Beyond T2 with three-electron density matrices: LiSeH, (6e, 7o)

The model geometry is Cs, with these bond lengths in Å: Li–Se 2.27; Se–H 1.47. Angle: H–Se–Li 91°. H is the Coulomb Hamiltonian of 6 electrons in the 7 natural orbitals of a ¹A′ CASSCF/def2-SVP solution, with 16 inner orbitals (12 a′, 4 a″) kept full. This finite model is defined by its integrals in double precision, and its lower bounds say nothing about the continuum.

Orbitals (Cs labels; main atomic weights; outer means beyond the valence shells):
1 (a″): Se 4pπ
2 (a′): σ(Li–Se, Se–H); Se 4p 78%, H 1s 16%
3 (a′): on Se; Se 4p 67%, H 1s 17%
4 (a′): σ*(Se–H); H 1s 41%, Se 4p 39%, non-valence 12%
5 (a″), 6 (a′), 7 (a′): outer Se d

The determinant Φ with occupations |2220000⟩ lies at −2407.6138 hartree. E is H's lowest singlet eigenvalue, in millihartree (mEh) from there, and −E will be called the correlation energy. How much of the gap that the two-electron conditions leave do the four three-electron conditions close, and which of them matter?

Energy bounds are rounded outwards (lower ones down, upper ones up). The gaps and percentages that follow come from the printed numbers, except the last sentence's shares, which are rounded to add up to 100%.

⟨H⟩ is linear in the one- and two-electron density matrices (the moments), so its minimum under conditions that every state obeys is a lower bound, here certified in interval arithmetic. The minimizing moments are called the optimum. With annihilators a, occupations n = a†a and their total N, ⟨B†B⟩ ≥ 0 for any linear combination B of monomials aa (D), a†a† (Q) or a†a (G). For aaa (T1) or a†aa (T2), the three-electron terms cancel in ⟨B†B + BB†⟩ ≥ 0. The moments are spin-invariant, and obey the sum rules ⟨X(N − 6)⟩ = ⟨XS_z⟩ = 0 for X = 1 or a†a.

Full CI (260 ¹A′ functions) gives a state Ψ with the leading weights |2220000⟩ 0.960, |2202000⟩ 0.0060, |2111001⟩ 0.0041, |2022000⟩ 0.0030, |1210110⟩ 0.0027, |1120110⟩ 0.0023. Ψ proves E ≤ −58.2571 and is numerically exact, so a lower bound's gap to that is its own slack. With two-electron moments alone:
conditions | E ≥ | gap | gap over −E | seconds
DQG | −68.20 | 9.9429 | 17% | 0.3
DQG+T1 | −60.64 | 2.3829 | 4.1% | 0.7
DQG+T1+T2 | −58.4052 | 0.1481 | 0.25% | 3.5

T1 and T2 each ask only that a sum of two squares be positive. With three-electron moments as further unknowns, each square can be held positive alone: ⟨B†B⟩ ≥ 0 for B of type aaa (D3) and a†a†a† (Q3), which add up to T1, and a†aa (E3) and a†a†a (F3), which add up to T2. The sum rules, now also with X = a†a†aa, tie the 20 electron triples to the 15 pairs. The unknowns grow from 365 to 3,903, and the new conditions are matrices of these sizes, by spatial symmetry.
operators | a′ | a″
D3, Q3, spin 1/2 | 60 | 52
D3, Q3, spin 3/2 | 15 | 20
E3, F3, spin 1/2 | 185 | 158
E3, F3, spin 3/2 | 75 | 72

Each line below adds some of them to DQG+T1+T2. An eigenvalue is the least value of a condition's mean square over B with coefficients of norm 1, and the last column has those below −10⁻⁵ of the conditions left out, at the optimum found. That optimum is uncertified. Its three-electron moments do not enter ⟨H⟩ and need not be unique, so one violated inequality can sometimes be mended at no cost, even where the whole condition cannot.
added | E ≥ | gap over −E | share of the DQG+T1+T2 gap closed | seconds | eigenvalues
D3 and Q3 | −58.4051 | 0.25% | 0.1% | 65 | E3 −0.0012, F3 −0.0018
E3 | −58.2772 | 0.035% | 86% | 65 | Q3 −0.00006, F3 −0.00018
F3 | −58.3110 | 0.093% | 64% | 80 | D3 −0.00061, E3 −0.00095
E3 and F3 | −58.2631 | 0.010% | 96% | 74 | –
all four | −58.2627 | 0.0096% | 96% | 81 | –

With D3 and Q3, the optimum violates F3, for example on orbitals 1 [Se 4pπ], 2 [σ(Li–Se, Se–H)], 3 [on Se] and 5, 7 [outer Se d]. Take B₁ = a†₁↑a†₂↑a₇↓, B₂ = a†₁↑a†₃↑a₇↓ and B₃ = a†₂↑a†₃↑a₅↓.
rounded mean of | Ψ | optimum
B₁†B₁ = (1−n₁↑)(1−n₂↑)n₇↓ = n₇↓ − n₁↑n₇↓ − n₂↑n₇↓ + n₁↑n₂↑n₇↓ | 0.000040 | 0.000055
B₂†B₂ = (1−n₁↑)(1−n₃↑)n₇↓ | 0.000039 | 0.000030
B₃†B₃ = (1−n₂↑)(1−n₃↑)n₅↓ | 0.000068 | 0.000022
B₁†B₂ = −(1−n₁↑)n₇↓a†₃↑a₂↑ | 0.000008 | −0.000027
B₁†B₃ = (1−n₂↑)a†₃↑a†₇↓a₅↓a₁↑ | 0.000003 | 0.000045
B₂†B₃ = −(1−n₃↑)a†₂↑a†₇↓a₅↓a₁↑ | 0.000004 | 0.000031
For B = B₁ + B₂ − B₃, the last column gives ⟨B†B⟩ = 0.000055 + 0.000030 + 0.000022 − 2×0.000027 − 2×0.000045 − 2×0.000031 = −0.000099, against 0.000149 in Ψ. T2 lets this pass, because the optimum's ⟨BB†⟩ is about 2.9, which makes up for it. Imposing this 3×3 block alone gains next to nothing.

With F3, the optimum violates E3, for example on orbitals 2 [σ(Li–Se, Se–H)], 3 [on Se], 4 [σ*(Se–H)] and 5, 7 [outer Se d]. Take B₁ = a†₅↓a₃↑a₂↑, B₂ = a†₅↓a₇↑a₄↑ and B₃ = a†₇↓a₅↑a₄↑.
rounded mean of | Ψ | optimum
B₁†B₁ = n₂↑n₃↑(1−n₅↓) = n₂↑n₃↑ − n₂↑n₃↑n₅↓ | 0.96638 | 0.96630
B₂†B₂ = n₄↑(1−n₅↓)n₇↑ | 0.00130 | 0.00141
B₃†B₃ = n₄↑n₅↑(1−n₇↓) | 0.00015 | 0.00011
B₁†B₂ = (1−n₅↓)a†₂↑a†₃↑a₇↑a₄↑ | 0.03451 | 0.03454
B₁†B₃ = a†₂↑a†₃↑a₅↓a†₇↓a₅↑a₄↑ = −a†₂↑a†₃↑a†₇↓a₅↓a₅↑a₄↑ | −0.00016 | −0.00022
B₂†B₃ = −n₄↑a†₇↑a†₇↓a₅↓a₅↑ | −0.00006 | −0.00042
For B = B₁ − 20B₂ − 21B₃, the last column gives ⟨B†B⟩ = 0.96630 + 400×0.00141 + 441×0.00011 − 40×0.03454 + 42×0.00022 − 840×0.00042 = −0.14635, against 0.12845 in Ψ. T2 lets this pass, because the optimum's ⟨BB†⟩ is about 3.3, which makes up for it. Imposing this 3×3 block alone gives E ≥ −58.3108, closing 0.4% of the gap of that rung.

The optima can be compared with Ψ. In this selection, n with no arrow counts both spins.
rounded mean of | Ψ | all four | DQG+T1+T2 | DQG
n₁ | 1.979 | 1.979 | 1.979 | 1.970
n₂ | 1.973 | 1.973 | 1.972 | 1.967
n₃ | 1.967 | 1.967 | 1.967 | 1.964
n₄ | 0.034 | 0.034 | 0.034 | 0.037
n₅ | 0.018 | 0.018 | 0.018 | 0.024
n₆ | 0.017 | 0.017 | 0.017 | 0.020
n₇ | 0.013 | 0.013 | 0.014 | 0.018
a†₄↑a†₄↓a₃↓a₃↑ | −0.077 | −0.077 | −0.077 | −0.083
a†₄↑a†₄↓a₂↓a₂↑ | −0.055 | −0.055 | −0.055 | −0.062
a†₅↑a†₅↓a₁↓a₁↑ | −0.046 | −0.046 | −0.046 | −0.065

So −58.2627 ≤ E ≤ −58.2571. The three-electron conditions divide the gap by about 0.1481/0.0056 = 26, for 23 times the run time. What is left is the sum of the certificate's squares in Ψ. In the one found, before rounding, E3 holds 57%, F3 holds 38% and D3 holds 5%.